From DQG towards DQG+T1+T2, one inequality at a time: H₂AlBH, (5e, 7o)

The model geometry is planar C2v, with these bond lengths in Å: Al–B 2.04; B–H1 1.20; Al–H2, Al–H3 1.59. Angles: Al–B–H1 180°, H2–Al–B 119°. H is the Coulomb Hamiltonian of 5 electrons in the 7 natural orbitals of a ²B₁ CASSCF/cc-pVDZ solution, with 8 inner orbitals (5 a₁, 1 b₁, 2 b₂) kept full. This finite model is defined by its integrals in double precision, and its lower bounds say nothing about the continuum.

Orbitals (C2v labels; main atomic weights):
1 (a₁): σ(B–H1); H1 1s 48%, B 2p 32%
2 (a₁): σ(Al–B); B 2s 38%, B 2p 26%, Al 3p 26%
3 (b₁): π(Al–B); B 2p 78%, Al 3p 20%
4 (b₂): mixed; B 2p 70%, non-valence 20%
5 (a₁): σ*(Al–B, B–H1); B 2s 38%, H1 1s 35%
6 (a₁): σ*(Al–B, B–H1); B 2p 33%, Al 3s 22%, Al 3p 17%
7 (b₁): π*(Al–B); Al 3p 48%, B 2p 18%, non-valence 34%

The determinant Φ with occupations |2210000⟩ and unpaired spins up lies at −268.2461 hartree. E is H's lowest doublet eigenvalue, in millihartree (mEh) from there, and −E will be called the correlation energy. Starting from the DQG lower bound, how much does each short violated inequality of type T1 or T2 buy?

Energy bounds are rounded outwards (lower ones down, upper ones up). The gaps and percentages that follow come from the printed numbers.

⟨H⟩ is linear in the one- and two-electron density matrices (the moments), so its minimum under conditions that every state obeys is a lower bound, here certified in interval arithmetic. The minimizing moments are called the optimum. With annihilators a, occupations n = a†a and their total N, ⟨B†B⟩ ≥ 0 for any linear combination B of monomials aa (D), a†a† (Q) or a†a (G). For aaa (T1) or a†aa (T2), the three-electron terms cancel in ⟨B†B + BB†⟩ ≥ 0. With S_z = S = 1/2, the sum rules are ⟨X(N↑ − 3)⟩ = ⟨X(N↓ − 2)⟩ = ⟨XS₊⟩ = 0 for X = 1 or a†a.

Full CI (136 ²B₁ functions) gives a state Ψ with the leading weights |2210000⟩ 0.960, |2012000⟩ 0.013, |0210200⟩ 0.0048, |2100011⟩ 0.0040, |2100101⟩ 0.0031, |0210110⟩ 0.0026 and occupations 1.978, 1.953, 0.992, 0.027, 0.022, 0.017, 0.011. Ψ proves E ≤ −46.5069 and is numerically exact, so a lower bound's gap to that is its own slack. DQG gives E ≥ −51.09, a gap of 9.9% of the correlation energy, and DQG+T1+T2 gives E ≥ −46.5781 (0.15%, in 2.7 s). Each step below finds a few monomials that expose a violation in the last optimum, imposes the condition on all their combinations (a small block of its matrix), and minimizes again. Progress is given as a share of the way from DQG to DQG+T1+T2. Moments are uncertified, and those of the DQG optimum include the occupations 1.974, 1.947, 0.992, 0.029, 0.026, 0.018, 0.014.

Step 1. The optimum violates T2 on orbitals 2 [σ(Al–B)], 3 [π(Al–B)], 5 [σ*(Al–B, B–H1)] and 7 [π*(Al–B)]. Take B₁ = a†₂↓a₇↑a₅↑ and B₂ = a†₃↓a₇↑a₃↑ (braces are anticommutators).
rounded mean of | Ψ | DQG
{B₁†, B₁} = (1−n₂↓)n₅↑n₇↑ + n₂↓(1−n₅↑)(1−n₇↑) = n₂↓ − n₂↓n₅↑ − n₂↓n₇↑ + n₅↑n₇↑ | 0.9628 | 0.9665
{B₂†, B₂} = n₃↑(1−n₃↓)n₇↑ + (1−n₃↑)n₃↓(1−n₇↑) | 0.0021 | −0.0002
{B₁†, B₂} = −[n₇↑ + (1−n₇↑)]a†₃↓a†₅↑a₃↑a₂↓ = −a†₃↓a†₅↑a₃↑a₂↓ | 0.0237 | 0.0371
The last column's −0.0002 for B₂ is already impossible, and the cross term makes it worse. For B = B₁ − 16B₂, ⟨B†B + BB†⟩ = 0.9665 − 256×0.0002 − 32×0.0371 = −0.2719, against 0.7420 in Ψ. Then E ≥ −51.04, up by 0.05, and 1.1% of the way.

Step 2. The optimum violates T1 on orbitals 1 [σ(B–H1)], 2 [σ(Al–B)], 3 [π(Al–B)], 5 [σ*(Al–B, B–H1)] and 7 [π*(Al–B)]. Take B₁ = a₇↑a₂↑a₁↑ and B₂ = a₅↑a₃↑a₁↑.
rounded mean of | Ψ | after step 1
{B₁†, B₁} = n₁↑n₂↑n₇↑ + (1−n₁↑)(1−n₂↑)(1−n₇↑) = 1 − n₁↑ − n₂↑ − n₇↑ + n₁↑n₂↑ + n₁↑n₇↑ + n₂↑n₇↑ | 0.0060 | 0.0073
{B₂†, B₂} = n₁↑n₃↑n₅↑ + (1−n₁↑)(1−n₃↑)(1−n₅↑) | 0.0019 | 0.0002
{B₁†, B₂} = [n₁↑ + (1−n₁↑)]a†₂↑a†₇↑a₅↑a₃↑ = a†₂↑a†₇↑a₅↑a₃↑ | 0.0028 | 0.0035
In the last column the cross term's size exceeds the Cauchy–Schwarz limit √(0.0073×0.0002) = 0.0012. For B = B₁ − 2B₂, ⟨B†B + BB†⟩ = 0.0073 + 4×0.0002 − 4×0.0035 = −0.0059, against 0.0024 in Ψ. Then E ≥ −51.00, up by 0.04, and 2.0% of the way.

Step 3. The optimum violates T2 on orbitals 3 [π(Al–B)] and 4 [mixed]. For B = a†₄↓a₄↑a₃↑, {B†, B} = n₃↑n₄↑(1−n₄↓) + (1−n₃↑)(1−n₄↑)n₄↓ = n₄↓ + n₃↑n₄↑ − n₃↑n₄↓ − n₄↑n₄↓ has the rounded mean 0.0000 in Ψ, but −0.0013 in that optimum. Then E ≥ −50.98, up by 0.02, and 2.4% of the way.

Step 4. The optimum violates T2 on orbitals 2 [σ(Al–B)], 3 [π(Al–B)] and 4 [mixed]. Take B₁ = a†₂↑a₄↑a₃↓ and B₂ = a†₄↓a₃↓a₂↓.
rounded mean of | Ψ | after step 3
{B₁†, B₁} = (1−n₂↑)n₃↓n₄↑ + n₂↑(1−n₃↓)(1−n₄↑) = n₂↑ − n₂↑n₃↓ − n₂↑n₄↑ + n₃↓n₄↑ | 0.9765 | 0.9763
{B₂†, B₂} = n₂↓n₃↓(1−n₄↓) + (1−n₂↓)(1−n₃↓)n₄↓ | 0.0146 | 0.0129
{B₁†, B₂} = −[n₃↓ + (1−n₃↓)]a†₄↑a†₄↓a₂↓a₂↑ = −a†₄↑a†₄↓a₂↓a₂↑ | 0.1138 | 0.1172
In the last column the cross term's size exceeds the Cauchy–Schwarz limit √(0.9763×0.0129) = 0.1122. For B = B₁ − 8B₂, ⟨B†B + BB†⟩ = 0.9763 + 64×0.0129 − 16×0.1172 = −0.0733, against 0.0901 in Ψ. Then E ≥ −50.95, up by 0.03, and 3.1% of the way.

Step 5. The optimum violates T1 on orbitals 1 [σ(B–H1)], 2 [σ(Al–B)], 3 [π(Al–B)], 5 [σ*(Al–B, B–H1)] and 7 [π*(Al–B)]. Take B₁ = a₇↑a₅↑a₃↓, B₂ = a₇↑a₃↑a₂↓ and B₃ = a₇↑a₃↑a₁↓.
rounded mean of | Ψ | after step 4
{B₁†, B₁} = n₃↓n₅↑n₇↑ + (1−n₃↓)(1−n₅↑)(1−n₇↑) = 1 − n₃↓ − n₅↑ − n₇↑ + n₃↓n₅↑ + n₃↓n₇↑ + n₅↑n₇↑ | 0.9799 | 0.9819
{B₂†, B₂} = n₂↓n₃↑n₇↑ + (1−n₂↓)(1−n₃↑)(1−n₇↑) | 0.0018 | 0.0015
{B₃†, B₃} = n₁↓n₃↑n₇↑ + (1−n₁↓)(1−n₃↑)(1−n₇↑) | 0.0023 | 0.0013
{B₁†, B₂} = [n₇↑ + (1−n₇↑)]a†₃↓a†₅↑a₃↑a₂↓ = a†₃↓a†₅↑a₃↑a₂↓ | −0.0237 | −0.0359
{B₁†, B₃} = [n₇↑ + (1−n₇↑)]a†₃↓a†₅↑a₃↑a₁↓ = a†₃↓a†₅↑a₃↑a₁↓ | 0.0295 | 0.0350
{B₂†, B₃} = [n₃↑n₇↑ − (1−n₃↑)(1−n₇↑)]a†₂↓a₁↓ = −(1 − n₃↑ − n₇↑)a†₂↓a₁↓ | −0.0003 | 0.0007
For B = B₁ + 10B₂ − 10B₃, the last column gives ⟨B†B + BB†⟩ = 0.9819 + 100×0.0015 + 100×0.0013 − 20×0.0359 − 20×0.0350 − 200×0.0007 = −0.2961, against 0.3859 in Ψ. Then E ≥ −50.92, up by 0.03, and 3.8% of the way.

Step 6. The optimum violates T2 on orbitals 1 [σ(B–H1)], 2 [σ(Al–B)] and 5, 6 [σ*(Al–B, B–H1)]. Take B₁ = a†₂↑a₆↓a₁↑ and B₂ = a†₂↑a₅↓a₁↑.
rounded mean of | Ψ | after step 5
{B₁†, B₁} = n₁↑(1−n₂↑)n₆↓ + (1−n₁↑)n₂↑(1−n₆↓) = n₂↑ − n₁↑n₂↑ + n₁↑n₆↓ − n₂↑n₆↓ | 0.0108 | 0.0092
{B₂†, B₂} = n₁↑(1−n₂↑)n₅↓ + (1−n₁↑)n₂↑(1−n₅↓) | 0.0049 | 0.0014
{B₁†, B₂} = [n₁↑(1−n₂↑) − (1−n₁↑)n₂↑]a†₆↓a₅↓ = (n₁↑ − n₂↑)a†₆↓a₅↓ | −0.0052 | −0.0047
In the last column the cross term's size exceeds the Cauchy–Schwarz limit √(0.0092×0.0014) = 0.0036. For B = B₁ + 2B₂, ⟨B†B + BB†⟩ = 0.0092 + 4×0.0014 − 4×0.0047 = −0.0040, against 0.0096 in Ψ. Then E ≥ −50.91, up by 0.01, and 4.0% of the way.

Step 7. The optimum violates T2 on orbitals 1 [σ(B–H1)], 2 [σ(Al–B)] and 5, 6 [σ*(Al–B, B–H1)]. Take B₁ = a†₁↑a₅↓a₂↓, B₂ = a†₂↑a₅↓a₁↓ and B₃ = a†₆↑a₆↓a₅↓.
rounded mean of | Ψ | after step 6
{B₁†, B₁} = (1−n₁↑)n₂↓n₅↓ + n₁↑(1−n₂↓)(1−n₅↓) = n₁↑ − n₁↑n₂↓ − n₁↑n₅↓ + n₂↓n₅↓ | 0.0271 | 0.0224
{B₂†, B₂} = n₁↓(1−n₂↑)n₅↓ + (1−n₁↓)n₂↑(1−n₅↓) | 0.0051 | 0.0017
{B₃†, B₃} = n₅↓(1−n₆↑)n₆↓ + (1−n₅↓)n₆↑(1−n₆↓) | 0.0024 | 0.0014
{B₁†, B₂} = −[n₅↓ + (1−n₅↓)]a†₂↑a†₂↓a₁↓a₁↑ = −a†₂↑a†₂↓a₁↓a₁↑ | −0.0018 | −0.0046
{B₁†, B₃} = −[n₅↓ + (1−n₅↓)]a†₂↓a†₆↑a₆↓a₁↑ = −a†₂↓a†₆↑a₆↓a₁↑ | 0.0018 | 0.0024
{B₂†, B₃} = −[n₅↓ + (1−n₅↓)]a†₁↓a†₆↑a₆↓a₂↑ = −a†₁↓a†₆↑a₆↓a₂↑ | 0.0017 | 0.0019
For B = B₁ + 2B₂ − 2B₃, the last column gives ⟨B†B + BB†⟩ = 0.0224 + 4×0.0017 + 4×0.0014 − 4×0.0046 − 4×0.0024 − 8×0.0019 = −0.0084, against 0.0291 in Ψ. Then E ≥ −50.86, up by 0.05, and 5.1% of the way.

Step 8. The optimum violates T2 on orbitals 1 [σ(B–H1)], 5, 6 [σ*(Al–B, B–H1)] and 7 [π*(Al–B)]. Take B₁ = a†₁↑a₇↑a₅↑, B₂ = a†₁↑a₇↑a₆↑ and B₃ = a†₅↓a₇↑a₁↓.
rounded mean of | Ψ | after step 7
{B₁†, B₁} = (1−n₁↑)n₅↑n₇↑ + n₁↑(1−n₅↑)(1−n₇↑) = n₁↑ − n₁↑n₅↑ − n₁↑n₇↑ + n₅↑n₇↑ | 0.9781 | 0.9820
{B₂†, B₂} = (1−n₁↑)n₆↑n₇↑ + n₁↑(1−n₆↑)(1−n₇↑) | 0.9783 | 0.9797
{B₃†, B₃} = n₁↓(1−n₅↓)n₇↑ + (1−n₁↓)n₅↓(1−n₇↑) | 0.0125 | 0.0059
{B₁†, B₂} = [(1−n₁↑)n₇↑ − n₁↑(1−n₇↑)]a†₅↑a₆↑ = −(n₁↑ − n₇↑)a†₅↑a₆↑ | 0.0025 | 0.0041
{B₁†, B₃} = [n₇↑ + (1−n₇↑)]a†₅↑a†₅↓a₁↓a₁↑ = a†₅↑a†₅↓a₁↓a₁↑ | −0.0699 | −0.0769
{B₂†, B₃} = −[n₇↑ + (1−n₇↑)]a†₅↓a†₆↑a₁↓a₁↑ = −a†₅↓a†₆↑a₁↓a₁↑ | −0.0357 | −0.0364
For B = 2B₁ + B₂ + 21B₃, the last column gives ⟨B†B + BB†⟩ = 4×0.9820 + 0.9797 + 441×0.0059 + 4×0.0041 − 84×0.0769 − 42×0.0364 = −0.4624, against 3.0422 in Ψ. Then E ≥ −50.85, up by 0.01, and 5.3% of the way.

Some later steps, taken in the same way:
step | type | the block's lowest eigenvalue | E ≥ | of the way | gap over −E
10 | T1 | −0.0012 | −50.83 | 5.8% | 9.3%
15 | T2 | −0.0010 | −50.74 | 7.8% | 9.1%
20 | T1 | −0.00046 | −50.64 | 10% | 8.9%
30 | T2 | −0.00092 | −50.49 | 13% | 8.6%
40 | T1 | −0.00036 | −50.34 | 17% | 8.2%

At step 10, withdrawing the block of step 1, 2, 3, 4, 5, 6, 7 or 8 would cost 0.02, 0.03, 0.03, 0.03, 0.04, 0.03, 0.06 or 0.01 mEh. After step 40, the whole matrices still have an eigenvalue of −0.0037 in T1 and −0.0072 in T2.